Choosing moments to bound the energy of 1,10-phenanthroline in the Pariser–Parr–Pople model

The molecule is C₁₂H₈N₂, with the SMILES c1cnc2c(c1)ccc1cccnc12. Its 14 heavy atoms, numbered in that order, have one π orbital each, and the 16 bonds are 1–2–3–4–5–6, 7–8–…–14, 1–6, 4–14, 5–7 and 9–14. The Hamiltonian is H = −t Σ hᵢⱼ + Σ εᵢnᵢ + U Σ nᵢ↑nᵢ↓ + Σ Vᵢⱼ(nᵢ − 1)(nⱼ − 1), where hᵢⱼ = Σσ (c†ᵢσ cⱼσ + h.c.) hops along a bond. Here t = 2.4 eV and U = 11.13 eV. The site energy εᵢ is −2 eV on nitrogens 3 and 13, and 0 elsewhere. The geometry is idealized as flat, with bonds of 1.4 Å and regular rings. The last sum has each pair of atoms once. At r Å apart, Vᵢⱼ is the Mataga–Nishimoto form U/(1 + Ur/14.4) rounded to 0.01 eV, which at the shortest distances gives 5.35 eV at 1.40 Å, 3.87 eV at 2.425 Å and 3.52 eV at 2.80 Å.

E₀ is the lowest energy of this finite lattice model with 14 π electrons. Which of eight families of constraints raise a lower bound on it most cheaply?

Bounds are rounded outwards (lower ones down, upper ones up), and in the table of candidates, shares between 1.5% and 2% are rounded down. Unless stated otherwise, gaps and percentages come from the printed numbers.

The Hückel levels are −6.1718, −5.0974, −4.0780, −3.2759, −3.1924, −2.1910, −1.6662, 1.2392, 1.2500, 2.5475, 3.0111, 3.4161, 4.5217 and 5.6872 eV, so 14 free electrons close a shell below a gap of 2.9054 eV, at a total of −51.35 eV. With the interaction, the best determinant found, which breaks spin symmetry with |n↑ − n↓| up to 0.46, gives E₀ ≤ −30.091 eV, and a matrix-product state of bond dimension 200 gives E₀ ≤ −33.259 eV. Their difference, 3.168 eV, serves as the correlation energy.

A ground state makes the matrix ⟨A†B⟩ positive semidefinite for A, B in any list of operators, and has ⟨A†(Σnᵢ − 14)⟩ = 0, so the least ⟨H⟩ under these conditions is a lower bound. The first list has 1, cᵢσ, nᵢ, nᵢ↑nᵢ↓, cᵢ↑cᵢ↓, the spins Sᵢ and their adjoints. Averaging over spin rotations and the twofold symmetry of H leaves 350 unknown moments, and the bound is −50.676 eV. No state has the optimal moments found. They make atom 1 empty, single and double with probabilities p₀ = 0.000, p₁ = 1.000 and p₂ = 0.000, for which Cauchy–Schwarz limits √(⟨h₁₂⟩² + ⟨h₁₆⟩²) to √(8p₁)(√p₀ + √p₂) = 0.00, yet they have √(1.246² + 1.414²) = 1.88.

At atom 4 the equations of motion are
  [c₄↑, H] = −2.4c₃↑ − 2.4c₅↑ − 2.4c₁₄↑ + 11.13n₄↓c₄↑ + φc₄↑,
  [n₄↓c₄↑, H] = 11.13n₄↓c₄↑ + φn₄↓c₄↑ − 2.4(n₄↓c₃↑ − S⁻₄c₃↓ + c†₃↓c₄↑c₄↓) − 2.4(n₄↓c₅↑ − S⁻₄c₅↓ + c†₅↓c₄↑c₄↓) − 2.4(n₄↓c₁₄↑ − S⁻₄c₁₄↓ + c†₁₄↓c₄↑c₄↓),
where φ = 5.35(n₃ − 1) + 5.35(n₅ − 1) + 5.35(n₁₄ − 1) + 3.87(n₂ − 1) + … is the potential of the other atoms.
They suggest some of these eight candidates, each taken together with adjoints, spin-rotated images and i ↔ j:
- Hubbard operators: nᵢ↓cᵢ↑ on the 14 atoms
- hops: Σσ c†ᵢσ cⱼσ on the 16 bonds
- triplet pairs: cᵢ↑cⱼ↑ on the 16 bonds
- spin-dressed electrons: Sᶻᵢcⱼ↑ + S⁻ᵢcⱼ↓ on the 16 bonds
- charge-dressed electrons: nᵢcⱼ↑ on the 16 bonds
- electron triples: cᵢ↑cᵢ↓cⱼ↑ on the 16 bonds
- spin twists: Sᵢ×Sⱼ on the 16 bonds
- three-site density matrices: ρ ⪰ 0 on the 22 connected triples

Each round tries every candidate left. The table gives the share of the remaining gap that it closes, and in brackets the moments that it adds. Of those that close at least 2% and a third of the round's largest share, the best per added moment is kept. A row ends when its family is kept. Nothing tried in round 6 reaches 2%, so we stop there. Figures for sets whose bounds aren't printed use unrounded values.

candidate | round 1 | round 2 | round 3 | round 4 | round 5 | round 6
Hubbard operators | 72% (140)
hops | 40% (336) | 24% (320) | 7% (298) | 19% (287)
triplet pairs | 0% (64) | 0% (64) | 0% (64) | 0% (53) | 0% (53) | 0% (53)
spin-dressed electrons | 0% (453) | 13% (620) | 27% (1023)
charge-dressed electrons | 46% (453) | 49% (620)
electron triples | 0% (298) | 1.8% (280) | <0.1% (258) | 0% (258) | 0.1% (258) | 0% (203)
spin twists | 0% (64) | 0% (64) | 0% (64) | 1% (64) | 3% (64) | 0% (53)
three-site density matrices | 60% (806) | 29% (748) | 7% (627) | 9% (495) | 28% (462)

round | added | moments | largest block | seconds for the kept set | E₀ ≥ | gap/correlation energy
1 | Hubbard operators | 490 | 14 | 0.3 | −38.208 | 156%
2 | charge-dressed electrons | 1110 | 30 | 1.4 | −35.779 | 80%
3 | spin-dressed electrons | 2133 | 46 | 13 | −35.092 | 58%
4 | hops | 2420 | 46 | 19 | −34.749 | 47%
5 | three-site density matrices | 2882 | 46 | 24 | −34.334 | 34%

The spin-dressed electrons work together with the Hubbard operators: they raise the bound by under 0.001 eV in round 1, but by 0.623 eV in round 2. Once the Hubbard operators are in, the gain from three-site density matrices falls from 10.480 eV to 1.457 eV. Leaving one family out of the final set multiplies its gap by 1.55 (Hubbard operators), 1.28 (charge-dressed electrons), 1.65 (spin-dressed electrons), 1.56 (hops) and 1.39 (three-site density matrices).

Here are some uncertified moments of the optima found, beside the symmetry-averaged trial state's. Spin correlations are left out where the energy needn't fix them yet.

moment | round 1 | round 2 | round 5 | trial state
⟨n₁⟩ | 0.997 | 1.000 | 0.999 | 0.999
⟨n₂⟩ | 0.932 | 0.935 | 0.933 | 0.927
⟨n₃⟩ | 1.150 | 1.146 | 1.146 | 1.151
⟨n₄⟩ | 0.948 | 0.950 | 0.952 | 0.950
⟨n₅⟩ | 0.997 | 0.995 | 0.995 | 0.998
⟨n₁↑n₁↓⟩ | 0.154 | 0.148 | 0.152 | 0.164
⟨n₂↑n₂↓⟩ | 0.126 | 0.118 | 0.123 | 0.132
⟨n₃↑n₃↓⟩ | 0.240 | 0.231 | 0.238 | 0.251
⟨n₄↑n₄↓⟩ | 0.149 | 0.141 | 0.150 | 0.159
⟨n₅↑n₅↓⟩ | 0.175 | 0.166 | 0.171 | 0.183
⟨h₁₂⟩ | 1.195 | 1.152 | 1.137 | 1.135
⟨h₁₆⟩ | 1.291 | 1.272 | 1.270 | 1.306
⟨h₂₃⟩ | 1.276 | 1.250 | 1.256 | 1.292
⟨h₃₄⟩ | 1.118 | 1.094 | 1.087 | 1.068
⟨h₄₅⟩ | 1.026 | 0.998 | 1.009 | 1.085
⟨S₁·S₂⟩ | – | – | −0.252 | −0.226
⟨S₁·S₆⟩ | – | – | −0.313 | −0.301
⟨S₂·S₃⟩ | – | – | −0.299 | −0.287
⟨S₃·S₄⟩ | – | – | −0.219 | −0.192

The mean occupations per one-electron orbital, each rounded on its own, are:

level | round 1 | round 2 | round 5 | trial state
−6.1718 | 1.980 | 1.969 | 1.961 | 1.957
−5.0974 | 1.968 | 1.953 | 1.944 | 1.942
−4.0780 | 1.947 | 1.930 | 1.924 | 1.917
−3.2759 | 1.920 | 1.893 | 1.890 | 1.890
−3.1924 | 1.934 | 1.913 | 1.911 | 1.909
−2.1910 | 1.869 | 1.819 | 1.827 | 1.872
−1.6662 | 1.752 | 1.718 | 1.759 | 1.832
1.2392 | 0.173 | 0.214 | 0.191 | 0.140
1.2500 | 0.233 | 0.261 | 0.231 | 0.170
2.5475 | 0.071 | 0.108 | 0.113 | 0.102
3.0111 | 0.057 | 0.080 | 0.083 | 0.090
3.4161 | 0.051 | 0.070 | 0.079 | 0.081
4.5217 | 0.029 | 0.043 | 0.050 | 0.056
5.6872 | 0.017 | 0.028 | 0.037 | 0.041

With the multipliers checked in interval arithmetic, the families kept give −34.334 ≤ E₀ ≤ −33.259 eV.